Particular solutions in a convex hexagon

The vertices are A(0, 0), B(3, 0), C(6, 1), D(6, 2), E(4, 3) and F(1, 3), anticlockwise. Enclose the lowest eigenvalues of the continuum −∇² with hard walls.

Bounds are rounded outwards (lower ones down, upper ones up), and the relative error ε is rounded up.

In polar coordinates about a corner, with θ = 0 on the next side and continuous across the polygon, write [ν] = J_ν(1.27r) sin νθ. If ν is a multiple of 180°/angle, this vanishes on both adjacent sides. The sum u of the terms below solves −∇²u = 1.27²u exactly, and is fitted to be small on the walls. Every fit starts from an accurate finite-element estimate of the level.

corner | angle | terms | r, θ at (2.5, 1.5) | value there
A | 71.57° | −0.66[2.515] | 2.915, 31.0° | −0.294
B | 161.57° | 1.06[1.114] + 0.05[2.228] + 0.32[3.342] | 1.581, 90.0° | 0.562
C | 108.43° | −0.97[1.660] + 1.21[3.320] | 3.536, 81.9° | −0.561
D | 116.57° | 0.38[1.544] + 1.11[3.088] | 3.536, 34.7° | 0.460
E | 153.43° | 0.38[1.173] − 0.55[2.346] − 0.02[3.519] | 2.121, 45.0° | −0.066
F | 108.43° | 1.81[1.660] − 0.13[3.320] | 2.121, 63.4° | 0.905

side | u at its midpoint, corner by corner | proved bound on its size along the side
AB | −0.054 − 0.088 − 0.188 + 0.342 = 0.012 | 0.029
BC | −0.002 + 0.013 + 0.322 − 0.320 = 0.013 | 0.024
CD | 0.104 + 0.048 + 0.127 − 0.250 = 0.029 | 0.032
DE | 0.176 + 0.118 − 0.253 − 0.032 = 0.009 | 0.035
EF | −0.137 − 0.068 − 0.028 + 0.250 = 0.017 | 0.024
FA | 0.157 + 0.229 − 0.218 − 0.158 = 0.010 | 0.023

On the disc of radius 1.5 about (2.5, 1.5), the angular mean of u is 1.006 J₀(1.27r), whose square integrates to 1.006²π×1.5²(J₀² + J₁²), with J₀ = 0.279 and J₁ = 0.581 at the rim. So ‖u‖ ≥ 1.72. Then ε = (wall maximum)√area/‖u‖ ≤ 0.035√14/1.72 ≤ 0.077, and Moler–Payne puts a level between 1.27²/(1 ± ε), in [1.49, 1.75]. It is λ₁, since finite elements prove λ₂ ≥ 2.96. Longer sums, with the wavenumber refitted, give:

terms | relative error ε | lower | upper | time
16 | 0.069 | 1.52 | 1.75 | 0.2 s
24 | 0.0017 | 1.6316 | 1.6373 | 0.2 s
32 | 0.00049 | 1.6336 | 1.6353 | 0.3 s
40 | 4.0×10⁻⁵ | 1.63436 | 1.63450 | 0.3 s
48 | 2.1×10⁻⁶ | 1.6344291 | 1.6344360 | 0.4 s

With one corner left out and all 32 terms placed at the others, ε is 0.034 without B (ν = 1.114), 0.031 without E (ν = 1.173), 0.0091 without F (ν = 1.660), 0.0049 without D (ν = 1.544), 0.0020 without C (ν = 1.660) and 0.00097 without A (ν = 2.515).

Higher levels are enclosed in the same way, and numbered by finite-element bounds on their neighbours.

level | the one before ≤ | the next ≥ | ε, 48 terms | enclosure
2 | 1.64 | 4.76 | 3.3×10⁻⁶ | 2.985899 to 2.985920
3 | 2.99 | 5.10 | 2.9×10⁻⁵ | 4.81989 to 4.82018
4 | 4.83 | 6.64 | 5.5×10⁻⁶ | 5.171918 to 5.171976